Squares of differential operators for a quartic dispersion

(a) On the line, with p = −i d/dx, let H = p⁴ + 3px²p + x⁴ + x². Enclose E₀, the infimum of ⟨H⟩.
(b) As in (a), with H = p⁴ + 3px²p + x⁴ + 2x².
(c) As in (a), with H = p⁴ + 3px²p + x⁴ + 3x².

Bounds are rounded outwards (lower ones down, upper ones up). Gaps and percentages come from the rounded numbers as printed.

(a) H is real, so take ψ real. Products are reduced by parts: ∫fψψ′ = −½∫f′ψ², ∫fψ′ψ″ = −½∫f′ψ′² and ∫fψψ″ = ∫(½f″ψ² − fψ′²).

The squares
  ‖ψ″ − x²ψ + ψ‖² = ⟨p⁴ + 2px²p − 2p² + x⁴ − 2x² − 1⟩
  ‖xψ′‖² = ⟨px²p⟩
  2‖ψ′ + (6/5)xψ‖² = ⟨2p² + (72/25)x² − 12/5⟩
  (3/25)‖xψ‖² = ⟨(3/25)x²⟩
add up to ⟨H − 17/5⟩, so E₀ ≥ 17/5 = 3.4.

Mixing xψ′ into the squares does better:
  ‖ψ″ + x²ψ + (67/30)xψ′ + (6/5)ψ‖² = ⟨p⁴ + (2689/900)px²p − (139/30)p² + x⁴ − (43/10)x² + 19/25⟩
  (11/900)‖xψ′ − (12/11)ψ‖² = ⟨(11/900)px²p + 23/825⟩
  (139/30)‖ψ′ + (148/139)xψ‖² = ⟨(139/30)p² + (10952/2085)x² − 74/15⟩
  (197/4170)‖xψ‖² = ⟨(197/4170)x²⟩
These add up to ⟨H − 228/55⟩, so E₀ ≥ 228/55 > 4.145.

The state e^(−x²/2) has ⟨p⁴⟩ = 3/4, ⟨px²p⟩ = 3/4, ⟨x⁴⟩ = 3/4 and ⟨x²⟩ = 1/2, so E₀ ≤ 3/4 + 9/4 + 3/4 + 1/2 = 17/4 = 4.25.

So 4.145 ≤ E₀ ≤ 4.250, a gap of 3.9% of the height above the least value of H's Weyl symbol (2.72). Numerically (uncertified) E₀ ≈ 4.2155. On the same scale the lower bounds 3.400 and 4.145 miss it by 30% and 2.6%, and the upper by 1.3%.

(b) The squares
  ‖ψ″ − x²ψ + ψ‖² = ⟨p⁴ + 2px²p − 2p² + x⁴ − 2x² − 1⟩
  ‖xψ′‖² = ⟨px²p⟩
  2‖ψ′ + (11/8)xψ‖² = ⟨2p² + (121/32)x² − 11/4⟩
  (7/32)‖xψ‖² = ⟨(7/32)x²⟩
add up to ⟨H − 15/4⟩, so E₀ ≥ 15/4 = 3.75.

Mixing xψ′ into the squares does better:
  ‖ψ″ + x²ψ + (67/30)xψ′ + (19/15)ψ‖² = ⟨p⁴ + (2689/900)px²p − (143/30)p² + x⁴ − (25/6)x² + 349/450⟩
  (11/900)‖xψ′ + (4/11)ψ‖² = ⟨(11/900)px²p − 7/2475⟩
  (143/30)‖ψ′ + (162/143)xψ‖² = ⟨(143/30)p² + (4374/715)x² − 27/5⟩
  (211/4290)‖xψ‖² = ⟨(211/4290)x²⟩
These add up to ⟨H − 509/110⟩, so E₀ ≥ 509/110 > 4.627.

The state e^(−5x²/8) has ⟨p⁴⟩ = 75/64, ⟨px²p⟩ = 3/4, ⟨x⁴⟩ = 12/25 and ⟨x²⟩ = 2/5, so E₀ ≤ 75/64 + 9/4 + 12/25 + 4/5 = 7523/1600 < 4.702.

So 4.627 ≤ E₀ ≤ 4.702, a gap of 2.4% of the height above the least value of H's Weyl symbol (3.17). Numerically (uncertified) E₀ ≈ 4.6656. On the same scale the lower bounds 3.750 and 4.627 miss it by 29% and 1.2%, and the upper by 1.1%.

(c) The squares
  ‖ψ″ − x²ψ + (7/6)ψ‖² = ⟨p⁴ + 2px²p − (7/3)p² + x⁴ − (7/3)x² − 23/36⟩
  ‖xψ′‖² = ⟨px²p⟩
  (7/3)‖ψ′ + (3/2)xψ‖² = ⟨(7/3)p² + (21/4)x² − 7/2⟩
  (1/12)‖xψ‖² = ⟨(1/12)x²⟩
add up to ⟨H − 149/36⟩, so E₀ ≥ 149/36 > 4.138.

Mixing xψ′ into the squares does better:
  ‖ψ″ + x²ψ + (67/30)xψ′ + (13/10)ψ‖² = ⟨p⁴ + (2689/900)px²p − (29/6)p² + x⁴ − (41/10)x² + 59/75⟩
  (11/900)‖xψ′ − (3/11)ψ‖² = ⟨(11/900)px²p + 7/1650⟩
  (29/6)‖ψ′ + (35/29)xψ‖² = ⟨(29/6)p² + (1225/174)x² − 35/6⟩
  (26/435)‖xψ‖² = ⟨(26/435)x²⟩
These add up to ⟨H − 832/165⟩, so E₀ ≥ 832/165 > 5.042.

The state e^(−2x²/3) has ⟨p⁴⟩ = 4/3, ⟨px²p⟩ = 3/4, ⟨x⁴⟩ = 27/64 and ⟨x²⟩ = 3/8, so E₀ ≤ 4/3 + 9/4 + 27/64 + 9/8 = 985/192 < 5.131.

So 5.042 ≤ E₀ ≤ 5.131, a gap of 2.5% of the height above the least value of H's Weyl symbol (3.59). Numerically (uncertified) E₀ ≈ 5.0893. On the same scale the lower bounds 4.138 and 5.042 miss it by 26% and 1.3%, and the upper by 1.2%.